Squares of differential operators for a quartic dispersion

(a) On the line, with p = −i d/dx, let H = p⁴ − 2p² + (1/2)x⁴ + 6x². Enclose E₀, the infimum of ⟨H⟩.
(b) As in (a), with H = p⁴ − 2p² + 2x⁴ + 6x².
(c) As in (a), with H = p⁴ − 2p² + 6x⁴ + 6x².

Bounds are rounded outwards (lower ones down, upper ones up). Gaps and percentages come from the rounded numbers as printed.

(a) H is real, so take ψ real. Products are reduced by parts: ∫fψψ′ = −½∫f′ψ², ∫fψ′ψ″ = −½∫f′ψ′² and ∫fψψ″ = ∫(½f″ψ² − fψ′²).

The squares
  ‖ψ″ + (4/3)ψ‖² = ⟨p⁴ − (8/3)p² + 16/9⟩
  (1/2)‖x²ψ‖² = ⟨(1/2)x⁴⟩
  (2/3)‖ψ′ + 3xψ‖² = ⟨(2/3)p² + 6x² − 2⟩
add up to ⟨H − 2/9⟩, so E₀ ≥ 2/9 > 0.222.

Mixing xψ′ into the squares does better:
  ‖ψ″ + (7/10)x²ψ + (7/6)xψ′ + (41/30)ψ‖² = ⟨p⁴ − (7/180)px²p − (39/10)p² + (49/100)x⁴ − (161/300)x² + 251/150⟩
  (1/100)‖x²ψ + (5/3)xψ′ + ψ‖² = ⟨(1/36)px²p + (1/100)x⁴ − (3/100)x² − 1/150⟩
  (1/90)‖xψ′ − ψ‖² = ⟨(1/90)px²p + 1/45⟩
  (19/10)‖ψ′ + (35/19)xψ‖² = ⟨(19/10)p² + (245/38)x² − 7/2⟩
  (34/285)‖xψ‖² = ⟨(34/285)x²⟩
These add up to ⟨H − 163/90⟩, so E₀ ≥ 163/90 > 1.811.

The state e^(−3x²/4) has ⟨p⁴⟩ = 27/16, ⟨p²⟩ = 3/4, ⟨x⁴⟩ = 1/3 and ⟨x²⟩ = 1/3, so E₀ ≤ 27/16 − 3/2 + 1/6 + 2 = 113/48 < 2.355.

The state (1 − x²/4)e^(−x²/2) has ⟨p⁴⟩ = 131/68, ⟨p²⟩ = 29/34, ⟨x⁴⟩ = 19/68 and ⟨x²⟩ = 31/102, so E₀ ≤ 131/68 − 29/17 + 19/136 + 31/17 = 297/136 < 2.184.

So 1.811 ≤ E₀ ≤ 2.184, a gap of 12% of the height above the least value of H's Weyl symbol (3.16). Numerically (uncertified) E₀ ≈ 2.1645. On the same scale the lower bounds 0.222 and 1.811 miss it by 61% and 11%, and the upper bounds 2.355 and 2.184 by 6.0% and 0.62%.

(b) The squares
  ‖ψ″ + (3/2)ψ‖² = ⟨p⁴ − 3p² + 9/4⟩
  2‖x²ψ − (1/8)ψ‖² = ⟨2x⁴ − (1/2)x² + 1/32⟩
  ‖ψ′ + (5/2)xψ‖² = ⟨p² + (25/4)x² − 5/2⟩
  (1/4)‖xψ‖² = ⟨(1/4)x²⟩
add up to ⟨H − 7/32⟩, so E₀ ≥ 7/32 > 0.218.

Mixing xψ′ into the squares does better:
  ‖ψ″ + (7/5)x²ψ + (33/20)xψ′ + (29/20)ψ‖² = ⟨p⁴ − (31/400)px²p − (91/20)p² + (49/25)x⁴ − (287/100)x² + 251/100⟩
  (1/25)‖x²ψ + xψ′ − (3/4)ψ‖² = ⟨(1/25)px²p + (1/25)x⁴ − (9/50)x² + 21/400⟩
  (3/80)‖xψ′ + ψ‖² = ⟨(3/80)px²p⟩
  (51/20)‖ψ′ + (32/17)xψ‖² = ⟨(51/20)p² + (768/85)x² − 24/5⟩
  (1/68)‖xψ‖² = ⟨(1/68)x²⟩
These add up to ⟨H − 179/80⟩, so E₀ ≥ 179/80 > 2.237.

The state e^(−3x²/4) has ⟨p⁴⟩ = 27/16, ⟨p²⟩ = 3/4, ⟨x⁴⟩ = 1/3 and ⟨x²⟩ = 1/3, so E₀ ≤ 27/16 − 3/2 + 2/3 + 2 = 137/48 < 2.855.

The state (1 − x²/4)e^(−x²/2) has ⟨p⁴⟩ = 131/68, ⟨p²⟩ = 29/34, ⟨x⁴⟩ = 19/68 and ⟨x²⟩ = 31/102, so E₀ ≤ 131/68 − 29/17 + 19/34 + 31/17 = 177/68 < 2.603.

So 2.237 ≤ E₀ ≤ 2.603, a gap of 10% of the height above the least value of H's Weyl symbol (3.53). Numerically (uncertified) E₀ ≈ 2.5335. On the same scale the lower bounds 0.218 and 2.237 miss it by 66% and 8.4%, and the upper bounds 2.855 and 2.603 by 9.1% and 2.0%.

(c) The squares
  ‖ψ″ + (3/2)ψ‖² = ⟨p⁴ − 3p² + 9/4⟩
  6‖x²ψ − (1/4)ψ‖² = ⟨6x⁴ − 3x² + 3/8⟩
  ‖ψ′ + 3xψ‖² = ⟨p² + 9x² − 3⟩
add up to ⟨H − 3/8⟩, so E₀ ≥ 3/8 > 0.37.

Mixing xψ′ into the squares does better:
  ‖ψ″ + (61/25)x²ψ + (11/5)xψ′ + (39/25)ψ‖² = ⟨p⁴ − (1/25)px²p − (133/25)p² + (3721/625)x⁴ − (5307/625)x² + 2426/625⟩
  (29/625)‖x²ψ + (20/29)xψ′ − (4/29)ψ‖² = ⟨(16/725)px²p + (29/625)x⁴ − (68/625)x² + 96/18125⟩
  (13/725)‖xψ′ + (9/13)ψ‖² = ⟨(13/725)px²p − 36/9425⟩
  (83/25)‖ψ′ + (174/83)xψ‖² = ⟨(83/25)p² + (30276/2075)x² − 174/25⟩
  (19/2075)‖xψ‖² = ⟨(19/2075)x²⟩
These add up to ⟨H − 40/13⟩, so E₀ ≥ 40/13 > 3.07.

The state e^(−x²) has ⟨p⁴⟩ = 3, ⟨p²⟩ = 1, ⟨x⁴⟩ = 3/16 and ⟨x²⟩ = 1/4, so E₀ ≤ 3 − 2 + 9/8 + 3/2 = 29/8 < 3.63.

The state (1 − x²/4)e^(−5x²/8) has ⟨p⁴⟩ = 13425/5312, ⟨p²⟩ = 635/664, ⟨x⁴⟩ = 84/415 and ⟨x²⟩ = 22/83, so E₀ ≤ 13425/5312 − 635/332 + 504/415 + 132/83 = 90821/26560 < 3.42.

So 3.07 ≤ E₀ ≤ 3.42, a gap of 8.1% of the height above the least value of H's Weyl symbol (4.32). Numerically (uncertified) E₀ ≈ 3.318. On the same scale the lower bounds 0.37 and 3.07 miss it by 68% and 5.7%, and the upper bounds 3.63 and 3.42 by 7.2% and 2.4%.